Sum-rule bounds on the polarizability of nitrogen trifluoride

Nitrogen trifluoride, NF₃, has three equal bonds from N, spaced evenly about the z axis at the polar angle ∠FNz, one of them in the yz plane. It has N–F = 1.37 Å and ∠FNz = 64°. Ĥ is the Coulomb Hamiltonian of 8 electrons (26 more are frozen) in 8 orbitals: 5e⁴ 1a₂² 6a₁² of Hartree–Fock (RHF) in aug-cc-pVDZ, and the 4 virtual combinations spanning their coupled response to an electric field along z. Its rounded integrals define a finite-basis problem, not the continuum one. Energies are in Eh, with totals counted from E(RHF) = −352.588 Eh. The Fock levels are 5e −0.687 (99% on F), 1a₂ −0.685 (100% on F), 6a₁ −0.561 (53% on N), v₁ 0.371, v₂ 0.738 and v₃ 1.461. Percentages are uncertified weights of orbitals on sets of like atoms and, below, of vectors in excitations i → a of the RHF determinant (only the largest are listed).

ψ is the lowest of 900 ¹A′ states (in Cs). An excited state n, at ω above it, has strength s = |⟨n|Z|ψ⟩|², where Z sums the electrons' coordinates. Bound α_zz = 2Σs/ω in atomic units, from the sums m_k = Σsωᵏ, which are expectation values in ψ, and a sharp floor under ω. Bounds are rounded outwards. Widths are taken from the printed bounds; other table entries, intermediate steps and diagnostics use unrounded values.

Z takes ψ into 899 excited ¹A′ states, as 41% 6a₁ → v₁, 40% 5e → v₂ and 19% 1a₂ → v₃. The lowest (99.8% 6a₁ → v₁) has ω ≥ Δ = 0.653. Both ψ and Δ come from an untimed diagonalization, and are then verified. The sums are m₀ = 2.66473, m₁ = 2.92520, m₂ = 3.70179 and m₃ = 5.26502. Putting every ω at Δ gives Unsöld's α_zz ≤ 2m₀/Δ = 5.3295/0.653 ≈ 8.17. The mean is a₁ = m₁/m₀ = 1.0977, so by convexity α_zz ≥ 5.3295/1.0977 ≈ 4.85. With the variance b₁² = m₂/m₀ − a₁² ≈ 0.1841, the worst case is a 2×2 matrix with elements a₁, b₁ and a* that has one level at Δ. That needs a* = 0.653 + 0.1841/(1.0977 − 0.653) ≈ 1.067, so α_zz ≤ 5.3295/(1.0977 − 0.1841/1.067) ≈ 5.77. From m₃ the true element is a₂ ≈ 1.351, and 5.3295/(1.0977 − 0.1841/1.351) ≈ 5.543 is a lower bound again. In general the sums through m_2k fix k Lanczos steps, and α_zz = 2m₀/(a₁ − b₁²/(a₂ − b₂²/…)). As the derivatives of 1/ω alternate in sign, this is too low when cut off after a_k (Gauss), and too high when closed by the a* that puts a pole at Δ (Radau):
k | a_k | b_k | a* | α_zz ≥ | ≤ | width/middle
1 | 1.098 | 0.4291 | 1.067 | 4.85 | 5.77 | 17%
2 | 1.351 | 0.4049 | 1.231 | 5.543 | 5.631 | 1.6%
3 | 1.308 | 0.4265 | 3.014 | 5.6248 | 5.6293 | 0.080%
4 | 3.165 | 0.6886 | 3.806 | 5.62905 | 5.62925 | 0.0036%

The 4 steps take 4 ms. At k = 2, Gauss puts the rounded strengths 1.709 at 0.777 and 0.956 at 1.672, and Radau 1.024 at 0.653, 1.150 at 1.170 and 0.491 at 1.856. The uncertified spectrum's main lines are 1.02 at 0.653 (99.8% 6a₁ → v₁), 1.13 at 1.158 (99% 5e → v₂) and 0.509 at 1.835 (97% 1a₂ → v₃). Radau's pole at Δ gives 56% of its bound, and the real level 55% of α_zz. The upper side has 1.6% of the unrounded slack. The oscillator strengths sum to 2m₁ = 5.85, against 8 active electrons.

For comparison, coupled Hartree–Fock with all electrons and all of aug-cc-pVDZ gives α_zz = 12.5 (uncertified). At a frequency ν < 0.653, 2/ω becomes 1/(ω − ν) + 1/(ω + ν). At k = 4, the ν² coefficient of α_zz lies in [8.9218, 8.9268], and α_zz(ν) in:
ν | k = 1 | k = 2 | k = 4
0.2 | [5.02, 6.21] | [5.87, 6.03] | [6.01798, 6.01843]
0.39 | [5.55, 8.08] | [7.09, 7.64] | [7.6296, 7.6327]
0.59 | [6.82, 23.58] | [11.7, 20.4] | [20.07, 20.23]

Changing ∠FNz from 64°, with new orbitals:
∠FNz | Δ | m₀ | a₁ | b₁ | α_zz at k = 1 | at k = 4
55° | 0.679 | 2.813 | 1.047 | 0.423 | [5.37, 6.30] | [6.14345, 6.14372]
75° | 0.654 | 2.526 | 1.146 | 0.421 | [4.40, 5.21] | [5.09553, 5.09570]
85° | 0.328 | 2.040 | 1.128 | 0.548 | [3.61, 5.83] | [5.6103, 5.6135]

So α_zz is lower at 75° than at any other value shown.